Random isotopes in a harmonic star lattice: the zero-point energy

Atoms of mass 1 on the infinite star lattice (the 3.12.12 tiling, whose triangles are joined by link bonds) have one displacement x each. A site has 2 triangle bonds and 1 link bond. A bond costs ½K(x_i − x_j)², with K = 2 (triangle) and 1 (link). Independently, with probability 1/2, each atom has its mass multiplied by 1/2.
Bound the quantum ground-state energy per atom, e, with ħ = 1.

Bounds and ranges, including those in percent, are rounded outwards (lower ends down, upper ends up). Gaps and other percentages come from the printed bounds.

Let ξ = 1 or 2 be the factor on an atom's inverse mass, so that ξ_k = ⟨ξᵏ⟩ = 3/2, 5/2, 9/2, 17/2, 33/2. With D the force-constant matrix in mass-weighted coordinates, e = ½ tr √D per atom. This is 1.03076 to 1.03081 if every ξ = 1, and 1.45771 to 1.45778 if every ξ = 2. It is jointly concave in the ξ's and, as a trace norm, jointly convex in their square roots. By Jensen's inequality, the uniform crystal with ξ = 3/2 gives e ≤ 1.2625, and that with ξ = 1.457 ≤ ⟨√ξ⟩² gives e ≥ 1.2441. The latter is also the energy of two pure domains, up to rounding.

At most μ₀ = 1 mode per atom can have ω > 0. The moments μ_k = tr Dᵏ per atom are sums over closed walks on the atoms. Staying has the weight 5/m, and stepping along a bond −K/m. Using one atom j times brings a factor ξ_j:
μ₁ = 5ξ₁ = 15/2
μ₂ = 25ξ₂ + 9ξ₁² = 331/4
μ₃ = 125ξ₃ + 135ξ₁ξ₂ − 16ξ₁³ = 4059/4
μ₄ = 625ξ₄ + 900ξ₁ξ₃ + 483ξ₂² − 224ξ₁²ξ₂ = 52585/4
μ₅ = 3125ξ₅ + 5625ξ₁ξ₄ + 6450ξ₂ξ₃ − 800ξ₁²ξ₃ − 1120ξ₁ξ₂² − 80ξ₁³ξ₂ = 706275/4

Now 2e sums ω over the modes, and μ_k sums ω²ᵏ. By Hölder's inequality, e ≤ ½√(μ₀μ₁) ≤ 1.3694 and e ≥ ½√(μ₁³/μ₂) ≥ 1.1289. Polynomials that are nonnegative for ω ≥ 0 and have no odd power beyond ω, summed over the modes, do better:
(ω − 1.5)²(ω − 3.5)²(ω² + 10ω + 30.25) = ω⁶ − 34.25ω⁴ + 576.4375ω² − 1312.5ω + 833.765625 ≥ 0, so 2625e ≤ 833.765625μ₀ + 576.4375μ₁ − 34.25μ₂ + μ₃, or e ≤ 1.2715.
ω(ω − 3)²(ω − 4)²(61ω³ + 854ω² + 4309ω + 8232) = 61ω⁸ − 3194ω⁶ + 64621ω⁴ − 762480ω² + 1185408ω ≥ 0, so 2370816e ≥ 762480μ₁ − 64621μ₂ + 3194μ₃ − 61μ₄, or e ≥ 1.1854.

Such polynomials with n double roots need the moments up to μ_2n, and the best roots are Gauss nodes. The moments are exact, from an expansion in the fluctuations of ξ with the listed number of terms.
n | μ_2n/μ_(2n−1) | terms | e ≥ | e ≤ | gap/upper bound | seconds from n − 1 to n
2 | 13.0 | 98 | 1.1971 | 1.2714 | 5.8% | 0.003
3 | 13.8 | 378 | 1.2238 | 1.2537 | 2.4% | 0.003
4 | 14.2 | 1354 | 1.2357 | 1.2504 | 1.2% | 0.007
5 | 14.5 | 4702 | 1.2388 | 1.2485 | 0.78% | 0.02
6 | 14.7 | 16055 | 1.2419 | 1.2475 | 0.45% | 0.05
8 | 14.9 | 181290 | 1.24426 | 1.24687 | 0.21% | 0.7
10 | 15.1 | 2009989 | 1.24516 | 1.24662 | 0.12% | 9
In all, 1.24516 ≤ e ≤ 1.24662.

The random mixture lies 0.06% to 0.20% above two pure domains, so zero-point motion strictly favours demixing. At other probabilities, with n = 9 or the domains for the lower bound:
probability | μ₁ | μ₂ | e ≥ | e ≤ | excess over domains
0.1 | 5.5 | 43.39 | 1.07345 (domains) | 1.07460 | at most 0.11%
0.25 | 6.25 | 57.8125 | 1.13749 | 1.13943 | at most 0.17%
0.75 | 8.75 | 108.8125 | 1.35130 | 1.35295 | 0.01% to 0.15%
0.9 | 9.5 | 124.99 | 1.41501 (domains) | 1.41616 | at most 0.081%